Stretching zero-point energy of methyl propargyl ether

Consider the 6 bonds to hydrogen of methyl propargyl ether (SMILES C#CCOC), with the dihedral C–C–O–C near 180°, leaving out all other motion: 1 and 2 are C–H (1.112 Å, a = 2 Å⁻¹); 3 is C–H (1.074 Å, a = 1.87 Å⁻¹); 4 is C–H (1.099 Å, a = 1.93 Å⁻¹); 5 and 6 are C–H (1.110 Å, a = 1.98 Å⁻¹). With Δrᵢ a bond's extension and aᵢ its Morse parameter, let xᵢ = aᵢΔrᵢ ∈ ℝ, pᵢ = −i∂/∂xᵢ and yᵢ = 1 − exp(−xᵢ). Wilson's kinetic matrix and B3LYP/def2-SVP force constants, rounded and without couplings under 0.4%, give symmetric matrices g and f. In cm⁻¹, H = p·gp + y·fy, with

p·gp = 72.5(p₁² + p₂²) + 63.4p₃² + 67.5p₄² + 71.1(p₅² + p₆²) − 3.1p₁p₂ − 3.4(p₄p₅ + p₄p₆ + p₅p₆),
y·fy = 30400(y₁² + y₂²) + 46300y₃² + 36300y₄² + 31800(y₅² + y₆²) + 950y₁y₂ + 440(y₄y₅ + y₄y₆) + 700y₅y₆.

Bound its lowest eigenvalue E. All claims are about this model, not about experiment.

Bounds, including any figure marked "at least", are rounded outwards (lower ones down, upper ones up); within lower bounds, ε and d·η/2 are rounded up, and the bonds' energies down. The percentages below come from the printed numbers.

Uncoupled, each bond would be a Morse oscillator with energy √(gᵢᵢfᵢᵢ) − gᵢᵢ/4, in all 2·1466.4625 + 1697.4567 + 1548.4524 + 2·1485.8805 = 9150.5951. Since |2gᵢⱼpᵢpⱼ| ≤ ε(gᵢᵢpᵢ² + gⱼⱼpⱼ²) for ε = |gᵢⱼ|/√(gᵢᵢgⱼⱼ), and likewise for f, paying for the cross terms leaves the shares (0.978, 0.978, 1, 0.95, 0.951, 0.951) of the gᵢᵢ and (0.984, 0.984, 1, 0.986, 0.981, 0.981) of the fᵢᵢ. So E ≥ 2·1438.64 + 1697.45 + 1498.94 + 2·1435.45 = 8944.57, and with one quantum in bond 5 the next level is at least 11714.05.

Completing a square with any vector field F(x) gives p·gp ≥ div F − F·g⁻¹F. Take F = N(y − η) for a matrix N with diagonal d, so that div F = Σdᵢ(1 − yᵢ), and put η = f⁻¹d/2. What remains is a quadratic form, and

E ≥ tr N − d·η/2 whenever f − Nᵀg⁻¹N ⪰ 0.

For N = diag(1480, 1480, 1713.3, 1536.8, 1479.2, 1479.2) that matrix has the pivots 174, 5.07, 0.365, 1270, 699, 7.85, and E ≥ 9168.5 − 101.20. The choice N = √(gf) makes the matrix vanish. Its trace is half the sum of the harmonic frequencies 2960.1, 2976.4, 2977.2, 3026.3, 3140.2, 3426.6, which before their rounding is at least 9253.405. It has d = (1484.33, 1484.33, 1713.31, 1564.96, 1503.23, 1503.23) and η = (0.0240, 0.0240, 0.0185, 0.0213, 0.0232, 0.0232), whose unrounded values give d·η/2 ≤ 103.102.

From above, take the product of exp(−bᵢ(1 − mᵢ)xᵢ + bᵢyᵢ), with b = (20.48, 20.48, 27.02, 23.19, 21.15, 21.15) and means ⟨y⟩ = m = (0.024, 0.024, 0.0185, 0.0213, 0.0232, 0.0232). Its energy is 4524.72 (kinetic) + 4524.33 (variances) + 102.93 (m·fm). Ritz's method multiplies it by polynomials in y. Each distance below is to the best opposite bound, 9150.317809 or 9150.317812, relative to the anharmonic correction 103.102.

method | bound | distance | time
N diagonal | ≥ 9067.30 | 81% | 50 ms
N on bonds that meet (14 entries) | ≥ 9150.303 | 0.014% | 20 ms
N full (36 entries) | ≥ 9150.303 | 0.014% | 6 ms
degree 0 (1 function) | ≤ 9152.0 | 1.6% | 50 ms
degree 2 (28 functions) | ≤ 9150.345 | 0.026% | 40 ms
degree 4 (210 functions) | ≤ 9150.317862 | 5.1×10⁻⁵% | 70 ms
degree 6 (924 functions) | ≤ 9150.317812 | 2.9×10⁻⁶% | 90 ms

Temple's inequality, with the variance 0.003517 at degree 6 and the next level's bound 11714.05, gives E ≥ 9150.317809. That beats the full N. So 9150.317809 ≤ E ≤ 9150.317812 for methyl propargyl ether, and the uncoupled value is too high by at least 0.27.

Forcing some entries of N to zero, and maximizing its trace again, shows what the 5 kinds of pair with the largest |NᵢⱼNⱼᵢ| are worth; the loss is the fall in the lower bound. Couplings are relative to the geometric mean of the diagonal, and the correlation of the y's is the Ritz state's.

pairs | bonds | in g | in f | correlation | loss
(4,5) (4,6) | C–H, C–H | −0.025 | 0.006 | −0.015 | 39
(5,6) | C–H, C–H | −0.024 | 0.011 | −0.017 | 19
(1,2) | C–H, C–H | −0.021 | 0.016 | −0.018 | 8.3
(1,3) (2,3) | C–H, C–H | 0 | 0 | 0.000 | <0.3
(1,4) (2,4) | C–H, C–H | 0 | 0 | −2×10⁻¹¹ | <0.3

For other masses, recalculate the full N, and the Ritz value at degree 6 with b and m adapted to the new g. A deuteron on bond 1 makes g₁₁ = 39.07 and 8763.634 ≤ E ≤ 8763.649. A deuteron on bond 3 makes g₃₃ = 34.18 and 8702.290 ≤ E ≤ 8702.305. A deuteron on bond 4 makes g₄₄ = 36.37 and 8741.352 ≤ E ≤ 8741.367. A deuteron on bond 5 makes g₅₅ = 38.34 and 8758.560 ≤ E ≤ 8758.576. In this model deuterium therefore prefers bond 3 (C–H), by at least 39 cm⁻¹.

Gaps and ratios use the printed bounds unless stated. Intermediate decimals and uncertified values are each rounded from full precision. The final lower bound is from Temple's inequality.